Bound states of a network with seven attractive vertices and two leads

The wires are AD, HK, JK of length 1; AB, AC, BE, DF, EG, FH, GI, IJ of length 2. Half-infinite leads start at G and I. A continuous ψ has the energy ∫ψ′² + Σαψ(vertex)², with α = −2 at B, D, E, F, H, J and K; α = 0 at A, C, G and I. Count the levels λ = −κ² below the continuum, and bound them.

Bounds on λ and κ are rounded outwards (lower ones down, upper ones up), and for the supersolution κ coth κℓ is rounded down and κ/sinh κℓ up. Percentages and factors come from the printed bounds, and are rounded up.

For given vertex values, named after the vertices, the least energy is approached with ψ linear on the wires and nearly constant on the leads:

2A² − B² + C²/2 − D²/2 − E² − F² + G² − H²/2 + I² − J²/2 − AB − AC − 2AD − BE − DF − EG − FH − GI − 2HK − IJ − 2JK
= (1/2)(C − A)² + (3/2)(A − B/3 − 2D/3)² − (7/6)(B + 2D/7 + 3E/7)² − (15/14)(D − 2E/15 + 7F/15)² − (23/30)(E + 2F/23 + 15G/23)² − (35/46)(F − 2G/35 + 23H/35)² + (93/70)(G − 2H/93 − 35I/93)² − (16/93)(H + I/16 + 93K/16)² + (13/16)(I − 8J/13 + K/13)² − (21/26)(J + 25K/21)² + (146/21)K².

With six negative squares, there are exactly six negative levels.

Cutting every wire at its midpoint lowers all levels, and forcing ψ = 0 at a vertex's neighbours raises the lowest. Either way, each attractive vertex is left at the centre of a star, whose κ solves one equation.

vertex | cut star | pinned star
B, E, F | κ[2 tanh(κ)] = 2, κ ≤ 1.2 | κ[2 coth(2κ)] = 2, κ ≥ 0.957
D, H, J | κ[tanh(κ/2) + tanh(κ)] = 2, κ ≤ 1.362 | κ[coth(κ) + coth(2κ)] = 2, κ ≥ 0.742
K | κ[2 tanh(κ/2)] = 2, κ ≤ 1.544 | unbound: Σ1/ℓ = 2 ≥ 2

So −2.39 ≤ λ₁ ≤ −0.915.

For given vertex values, the least energy plus κ²∫ψ² is a quadratic form. Its matrix Q has the diagonal α + κ×(leads) + Σκ coth κℓ and the off-diagonals −κ/sinh κℓ. At κ = 1.4, (κ coth κℓ, κ/sinh κℓ) is (1.581, 0.736) for ℓ = 1; (1.410, 0.171) for ℓ = 2. Rounded down and applied to (1, 1, 1, 2, 1, 4, 1, 17, 1, 16, 21), Q gives

A: 4.401×1 − 0.171×(1 + 1) − 0.736×2 = 2.587
B: 0.820×1 − 0.171×(1 + 1) = 0.478
C: 1.410×1 − 0.171×1 = 1.239
D: 0.991×2 − 0.736×1 − 0.171×4 = 0.562
E: 0.820×1 − 0.171×(1 + 1) = 0.478
F: 0.820×4 − 0.171×(2 + 17) = 0.031
G: 4.220×1 − 0.171×(1 + 1) = 3.878
H: 0.991×17 − 0.171×4 − 0.736×21 = 0.707
I: 4.220×1 − 0.171×(1 + 16) = 1.313
J: 0.991×16 − 0.171×1 − 0.736×21 = 0.229
K: 1.162×21 − 0.736×(17 + 16) = 0.114

Such a positive vector with no negative row (a supersolution) makes Q positive semidefinite, so λ₁ ≥ −1.96. In general Q has one negative pivot for each level below −κ². Take the pivots from A to K.

At κ = 1.39 they are 4.38, 0.795, 1.39, 0.848, 0.764, 0.766, 4.15, 0.935, 4.18, 0.967, 0.0019, and at 1.389 the negative one is K's −0.0028, so −1.9321 ≤ λ₁ ≤ −1.9293.
At κ = 1.113 they are 3.66, 0.262, 1.12, 0.324, 0.045, 0.063, 1.38, −0.892, 3.37, 0.504, 0.210, and at 1.112 the negative ones are H's −1.7 and K's −0.16, so −1.2388 ≤ λ₂ ≤ −1.2365.
At κ = 1.088 they are 3.60, 0.215, 1.10, 0.274, −0.075, 0.056, 3.39, −0.896, 3.31, 0.464, 0.0044, and at 1.087 the negative ones are E's −0.081, H's −1.1 and K's −0.12, so −1.1838 ≤ λ₃ ≤ −1.1815.
At κ = 0.849 they are 3.05, −0.218, 0.879, −0.089, 0.516, 0.461, 2.24, −0.110, 2.63, 0.098, 0.153, and at 0.848 the negative ones are B's −0.22, D's −0.091, H's −0.12 and K's −0.45, so −0.7209 ≤ λ₄ ≤ −0.7191.
At κ = 0.763 they are 2.86, −0.365, 0.801, −0.241, 0.058, −0.257, 3.90, 0.069, 2.21, −0.029, 2.58, and at 0.762 the negative ones are B's −0.37, D's −0.24, F's −0.28, J's −0.032 and K's −7.2, so −0.5822 ≤ λ₅ ≤ −0.5806.
At κ = 0.541 they are 2.46, −0.707, 0.618, −0.590, −0.379, −0.332, 2.38, 0.290, 1.83, −0.317, 0.0033, and at 0.54 the negative ones are B's −0.71, D's −0.59, E's −0.38, F's −0.33, J's −0.32 and K's −0.039, so −0.2927 ≤ λ₆ ≤ −0.2916.

Against those upper bounds, κ² of the deepest cut stars overstates the binding energies by at most 24%, 51%, 58%, a factor of 2.6, a factor of 2.5 and a factor of 5.0, and the supersolution, with κ set just above the numerical ground state's, overstates the first by at most 1.6%.

With R the inverse of the zero-energy form's matrix, changing one α by −1/Rᵥᵥ makes that form singular, and a level passes through zero.

vertex | α | Rᵥᵥ | the count becomes
A | 0 | 21/146 | 7 for α < −146/21 ≈ −6.95
B | −2 | −175/146 | 5 for α ≥ −204/175 ≈ −1.17
C | 0 | 313/146 | 7 for α < −146/313 ≈ −0.466
D | −2 | −199/146 | 5 for α ≥ −252/199 ≈ −1.27
E | −2 | −139/146 | 5 for α ≥ −132/139 ≈ −0.950
F | −2 | −259/146 | 5 for α ≥ −372/259 ≈ −1.44
G | 0 | 129/146 | 7 for α < −146/129 ≈ −1.13
H | −2 | −151/146 | 5 for α ≥ −156/151 ≈ −1.03
I | 0 | 125/146 | 7 for α < −146/125 ≈ −1.17
J | −2 | −151/146 | 5 for α ≥ −156/151 ≈ −1.03
K | −2 | 21/146 | 7 for α < −188/21 ≈ −8.95